Rydberg blockade on a 23-site patch of the honeycomb lattice, at detuning Δ = 0

23 atoms sit on a triangular grid of spacing 1 (dots are empty):
   1   2   .   .   3   .   4
 5   .   6   7   .   8   9
  10  11   .  12  13   .  14
15   .  16  17   .  18  19
  20  21   .   .  22   .  23
A radius of 2.3 blockades 85 pairs. No such pair may be doubly excited. In units of half the Rabi frequency, H = −Σ σˣᵢ − Δk on the allowed configurations, where k counts excited atoms and Δ = 0. Bound the lowest energy E₀.

Bounds, including those on Hψ/ψ, ⟨k⟩ and the cliques' levels, are rounded outwards (lower ones down, upper ones up). Widths come from the printed bounds.

Keeping the blockade only inside the cliques {1,2,5,6}, {3,7,8,12,13}, {4,9,14}, {10,11,15,16,20,21}, {17}, {18,19,22,23} enlarges the space, which can only lower the energy. Each clique is then a superatom whose drive grows as √size, with lowest level −√6 > −2.45, −√5 > −2.237, −√4 = −2, −√3 > −1.733 and −√1 = −1, so E₀ ≥ −2.45 − 2.237 − 2×2 − 1.733 − 1 = −11.42.

Off-diagonal elements are ≤ 0, so E₀ ≥ min Hψ/ψ for any ψ > 0 (Barta). The N(k) configurations with k excitations leave at most F(k) atoms free to be excited. Take ψ = 0.48ᵏ. Then Hψ/ψ (last column) is lowest for an excited set that leaves the most free:
k | N | such a set | its free atoms | F | −k/0.48 − 0.48F ≥
0 | 1 | {} | {1…23} | 23 | −11.04
1 | 23 | {4} | {1,2,5,6,7,10,11,12,13,15…23} | 18 | −10.73
2 | 168 | {4,23} | {1,2,5,6,7,10,11,12,13,15,16,17,20,21} | 14 | −10.89
3 | 456 | {3,14,22} | {1,2,5,6,10,11,15,16,20,21} | 10 | −11.05
4 | 459 | {1,3,14,22} | {15,16,20,21} | 4 | −10.26
5 | 122 | {1,3,14,15,17} | {} | 0 | −10.42
So this ψ gives E₀ ≥ −11.05. From above, ψ = 0.4ᵏ weights the rows by N×0.16ᵏ ≈ 1, 3.68, 4.30, 1.87, 0.301, 0.0128. The unrounded weights give ⟨k⟩ ≥ 1.715, so E₀ ≤ −(2/0.4)⟨k⟩ ≤ −8.57.

Now let ψ be any function of k. Barta gives E₀ ≥ −10.8 if every ratio r(k) = ψ(k+1)/ψ(k) has F(k)r(k) ≤ 10.8 − k/r(k−1). Rounding each down:
  r(0) = 10.8/23 → 0.4695
  r(1) = (10.8 − 1/0.4695)/18 → 0.4816
  r(2) = (10.8 − 2/0.4816)/14 → 0.4747
  r(3) = (10.8 − 3/0.4747)/10 → 0.448
  r(4) = (10.8 − 4/0.448)/4 → 0.4678
and finally 10.8 − 5/0.4678 ≈ 0.11 ≥ 0. This is a tridiagonal eigenproblem with squared off-diagonals (k+1)F(k) = 23, 36, 42, 40, 20. Rayleigh's upper bound replaces F(k) by its mean (k+1)N(k+1)/N(k), giving 23, 2²×168/23 ≈ 29.2, 3²×456/168 ≈ 24.4, 4²×459/456 ≈ 16.1, 5²×122/459 ≈ 6.64.

Or each excited atom brings its own factor:
atoms | neighbours | factor | true occupation ≈
4, 23 | 4: {3,8,9,14} | 0.62 | 0.19
1, 20 | 1: {2,5,6,10,11} | 0.49 | 0.16
2, 21 | 2: {1,5,6,7,10,11} | 0.49 | 0.11
3, 22 | 3: {4,7,8,9,12,13} | 0.54 | 0.10
5, 15 | 5: {1,2,6,10,11,15} | 0.49 | 0.10
9, 19 | 9: {3,4,8,13,14,18,19} | 0.42 | 0.07
14 | 14: {4,8,9,13,18,19,23} | 0.46 | 0.07
6, 16 | 6: {1,2,5,7,10,11,12,16,17} | 0.4 | 0.04
7, 17 | 7: {2,3,6,8,11,12,13,16,17} | 0.48 | 0.08
8, 18 | 8: {3,4,7,9,12,13,14,18,19} | 0.38 | 0.04
10 | 10: {1,2,5,6,11,15,16,20,21} | 0.25 | 0.02
12 | 12: {3,6,7,8,11,13,16,17,18,22} | 0.43 | 0.06
13 | 13: {3,7,8,9,12,14,17,18,19,22} | 0.38 | 0.04
11 | 11: {1,2,5,6,7,10,12,15,16,17,20,21} | 0.22 | 0.01
Of the 1229 configurations, none is worse than the first of these three:
  {3,11,14,22} excited, none free: −2/0.54 − 1/0.22 − 1/0.46 ≥ −10.424
  {3,6,14,15,22} excited, none free: −2/0.54 − 1/0.4 − 1/0.46 − 1/0.49 ≥ −10.419
  {2,3,14,16,22} excited, none free: −1/0.49 − 2/0.54 − 1/0.46 − 1/0.4 ≥ −10.419
So E₀ ≥ −10.424, against −11.05 with one factor.

Barta's and Rayleigh's bounds, each optimized separately, with parameters counted after symmetry and widths relative to the 8.8623 that driving provably gains:
  ψ(k), from the two tridiagonal eigenvalues (5 parameters): [−10.7961, −8.6229], 25%
  a factor per excited atom (14 parameters): [−10.3805, −8.8228], 18%
  × a function of k (18 parameters): [−9.8779, −8.8339], 12%
  × a factor per free atom (31 parameters, 0.3 s): [−8.9924, −8.8606], 1.5%
  × pair factors at distance 2 in the blockade graph (70 parameters, 2 s): [−8.9267, −8.8612], 0.74%
  eigenvector (all 1229 configurations): [−8.8624, −8.8623]

Eigenvectors also give E₀ ≥ −8.379 at Δ = −0.25 and −9.3872 at 0.25. By concavity in Δ, the ground state's ⟨k⟩ lies between 4(8.8623 − 8.379) = 1.9332 and 4(9.3872 − 8.8623) = 2.0996.